A sum of squares for seven Pauli strings on three qubits

Each site has a spin ½ with Pauli matrices X, Y, Z, and a string is a product of these. Enclose the lowest eigenvalue E₀ of
  (a) H = −Z₂ + 3Y₃ + 3Z₁Z₂ + X₂X₃ + 2Y₂Z₃ − 2X₁X₂Y₃ − 2X₁Z₂Y₃
  (b) H = −Z₂ + 4Y₃ + 2Z₁Z₂ − 2X₂X₃ + 3Y₂Z₃ − 3X₁X₂Y₃ − 3X₁Z₂Y₃
  (c) H = −4Z₂ + 2Y₃ − 2Z₁Z₂ − 3X₂X₃ − 3Y₂Z₃ − X₁X₂Y₃ + 3X₁Z₂Y₃

Bounds are rounded outwards (lower ones down, upper ones up). Unless stated otherwise, percentages come from the rounded numbers as printed.

(a) Giving each term its own lowest eigenvalue, E₀ ≥ −14. The aim is to write the energy as a constant plus squares A†A, whose means cannot be negative. In A†A, two strings with real coefficients leave a cross term only if they commute, and a relative factor i reverses that. Take
  A₁ = 6 + 6Y₃ + 6Y₂Z₃ − 2iX₂Z₃ − X₁X₂X₃ + 3X₁Z₂X₃
    A₁†A₁ = 122 + 72Y₃ + 72Y₂Z₃ − 12X₁X₂X₃ + 36X₁Z₂X₃ + 24X₂X₃ − 24Z₂ − 12X₁Z₂Y₃ − 36X₁X₂Y₃ + 4X₁Y₃
  A₂ = 3Y₂Z₃ + 6X₁X₂Y₃ + 3iY₂ + 2X₁Z₂X₃ − 6Y₁Y₂Y₃
    A₂†A₂ = 94 − 36X₁Z₂X₃ − 12X₁X₂Y₃ − 36X₁Z₂Y₃ − 24Y₂Z₃ + 72Z₁Z₂ + 12X₁X₂X₃
Let W = A₁†A₁ + A₂†A₂, and compare it with the energy term by term:
operator | coefficient in W | in 24H
Z₂ | −24 | −24
Y₃ | 72 | 72
Z₁Z₂ | 72 | 72
X₂X₃ | 24 | 24
Y₂Z₃ | 72 − 24 = 48 | 48
X₁X₂Y₃ | −36 − 12 = −48 | −48
X₁Z₂Y₃ | −12 − 36 = −48 | −48
X₁X₂X₃ | −12 + 12 = 0 | 0
X₁Z₂X₃ | 36 − 36 = 0 | 0
X₁Y₃ | 4 | 0
1 | 122 + 94 = 216 | 0
So 24H = W − 216 − 4X₁Y₃. As ⟨W⟩ ≥ 0 and no string's mean exceeds 1 in size, E₀ ≥ (−216 − 4)/24 = −55/6 ≥ −9.1667.

For an upper bound, take the state (unnormalized, with Z = 1 on ↑):
  (1 − i)|↑↑↑⟩ + (−1 + i)|↑↑↓⟩ − 4i|↑↓↑⟩ − 4|↑↓↓⟩ + (1 + 6i)|↓↑↑⟩ + 6|↓↑↓⟩ − i|↓↓↑⟩ + (−1 + i)|↓↓↓⟩ on sites 1, 2 and 3, with ⟨Z₂⟩ = ⟨X₁Z₂Y₃⟩ = 3/8, ⟨Y₃⟩ = −53/56, ⟨Z₁Z₂⟩ = −7/8, ⟨X₂X₃⟩ = −3/56, ⟨Y₂Z₃⟩ = −15/56, ⟨X₁X₂Y₃⟩ = 47/56
This gives ⟨H⟩ = −3/8 + 3·(−53/56) + 3·(−7/8) − 3/56 + 2·(−15/56) − 2·(47/56) − 2·(3/8) = −62/7 ≤ −8.8571.

Hence −9.1667 ≤ E₀ ≤ −8.8571, a gap of 3.5% of the trial energy's depth below the spectrum's mean (at 0). Numerically (uncertified) E₀ ≈ −8.9421, so the lower bound has 73% of the slack. Of the unrounded lower bound's slack in the ground state, in shares rounded to add up, the squares in turn hold 10%, 30%, and the leftover terms 60%.

(b) Term by term, E₀ ≥ −18. Take
  A₁ = 2 − 6X₂ + 4iZ₁Y₂ − iX₁Z₃ − 2iZ₂Z₃ − 3iX₁Y₂Y₃
    A₁†A₁ = 70 − 24X₂ + 48Z₁Z₂ + 24Y₂Z₃ − 36X₁Z₂Y₃ + 4X₁Z₂ − 12X₁X₂X₃
  A₂ = 3 + 2Z₂ + 8Y₂Z₃ + X₂ − 6iY₂X₃ − X₁Z₂
    A₂†A₂ = 115 + 12Z₂ + 48Y₂Z₃ + 6X₂ − 6X₁Z₂ − 24X₂X₃ − 4X₁ + 96Y₃ + 12Z₂X₃ + 12X₁X₂X₃
  A₃ = 6Y₂Z₃ − 3iZ₃ − 3iX₂Z₃ − 2Z₂Y₃ + 6X₁Z₂X₃
    A₃†A₃ = 94 − 36Z₂ − 24X₂X₃ − 72X₁X₂Y₃ + 18X₂ − 12Z₂X₃ − 36X₁Z₂Y₃
Let W = A₁†A₁ + A₂†A₂ + A₃†A₃:
operator | in W | in 24H
Z₂ | 12 − 36 = −24 | −24
Y₃ | 96 | 96
Z₁Z₂ | 48 | 48
X₂X₃ | −24 − 24 = −48 | −48
Y₂Z₃ | 24 + 48 = 72 | 72
X₁X₂Y₃ | −72 | −72
X₁Z₂Y₃ | −36 − 36 = −72 | −72
X₂ | −24 + 6 + 18 = 0 | 0
X₁Z₂ | 4 − 6 = −2 | 0
X₁X₂X₃ | −12 + 12 = 0 | 0
X₁ | −4 | 0
Z₂X₃ | 12 − 12 = 0 | 0
1 | 70 + 115 + 94 = 279 | 0
So 24H = W − 279 + 2X₁Z₂ + 4X₁. Thus E₀ ≥ (−279 − 2 − 4)/24 = −95/8 = −11.875.

For an upper bound, take the state:
  (1 − 3i)|↑↑↑⟩ − 3|↑↑↓⟩ + (−1 − 3i)|↑↓↑⟩ + (−3 − 2i)|↑↓↓⟩ + (−1 + 6i)|↓↑↑⟩ + 6|↓↑↓⟩ + 2|↓↓↑⟩ + 2i|↓↓↓⟩ on sites 1, 2 and 3, with ⟨Z₂⟩ = 61/123, ⟨Y₃⟩ = −32/41, ⟨Z₁Z₂⟩ = −23/41, ⟨X₂X₃⟩ = 20/41, ⟨Y₂Z₃⟩ = −24/41, ⟨X₁X₂Y₃⟩ = 80/123, ⟨X₁Z₂Y₃⟩ = 28/41
This gives ⟨H⟩ = −61/123 + 4·(−32/41) + 2·(−23/41) − 2·(20/41) + 3·(−24/41) − 3·(80/123) − 3·(28/41) = −1411/123 ≤ −11.4715.

Hence −11.875 ≤ E₀ ≤ −11.4715, a gap of 3.5% of the trial energy's depth below the spectrum's mean (at 0). Numerically E₀ ≈ −11.5210, so the lower bound has 88% of the slack. The squares hold 16%, 50%, 9%, and the leftover terms 25%.

(c) Term by term, E₀ ≥ −18. Take
  A₁ = 6Z₂ − 9Y₂Z₃ + 8iX₂Z₃ + iY₁Z₂Y₃ + 6Z₂Y₃ − 2X₁Z₂X₃
    A₁†A₁ = 222 − 96Y₂Z₃ + 72Y₃ − 24X₁X₃ − 144Z₂ − 108X₂X₃ − 36X₁X₂Y₃ − 16Y₁Y₂X₃
  A₂ = 2Z₁Z₂ − 12Y₂Z₃ + 6iZ₁X₂Z₃ − 2iX₁Y₂Y₃ − 9X₁X₂X₃
    A₂†A₂ = 269 − 24Y₂Z₃ + 36Y₁Y₂X₃ − 144Z₁Z₂ + 48X₁X₃ + 216X₁Z₂Y₃
Let W = 2A₁†A₁ + A₂†A₂:
operator | in W | in 72H
Z₂ | 2·(−144) = −288 | −288
Y₃ | 2·72 = 144 | 144
Z₁Z₂ | −144 | −144
X₂X₃ | 2·(−108) = −216 | −216
Y₂Z₃ | 2·(−96) − 24 = −216 | −216
X₁X₂Y₃ | 2·(−36) = −72 | −72
X₁Z₂Y₃ | 216 | 216
X₁X₃ | 2·(−24) + 48 = 0 | 0
Y₁Y₂X₃ | 2·(−16) + 36 = 4 | 0
1 | 2·222 + 269 = 713 | 0
So 72H = W − 713 − 4Y₁Y₂X₃. Thus E₀ ≥ (−713 − 4)/72 = −239/24 ≥ −9.9584.

For an upper bound, take the state:
  6|↑↑↑⟩ + (5 − 3i)|↑↑↓⟩ + (1 + i)|↑↓↑⟩ + (1 − i)|↑↓↓⟩ + (1 + 3i)|↓↑↑⟩ + (−1 − 3i)|↓↑↓⟩ + (−2 − i)|↓↓↑⟩ + (−1 + 2i)|↓↓↓⟩ on sites 1, 2 and 3, with ⟨Z₂⟩ = 19/26, ⟨Y₃⟩ = −25/52, ⟨Z₁Z₂⟩ = 7/13, ⟨X₂X₃⟩ = ⟨Y₂Z₃⟩ = 9/26, ⟨X₁X₂Y₃⟩ = 17/52, ⟨X₁Z₂Y₃⟩ = −21/26
This gives ⟨H⟩ = −4·(19/26) + 2·(−25/52) − 2·(7/13) − 3·(9/26) − 3·(9/26) − 17/52 + 3·(−21/26) = −509/52 ≤ −9.7884.

Hence −9.9584 ≤ E₀ ≤ −9.7884, a gap of 1.7% of the trial energy's depth below the spectrum's mean (at 0). Numerically E₀ ≈ −9.8642, so the lower bound has 55% of the slack. The squares hold 24%, 22%, and the leftover terms 54%.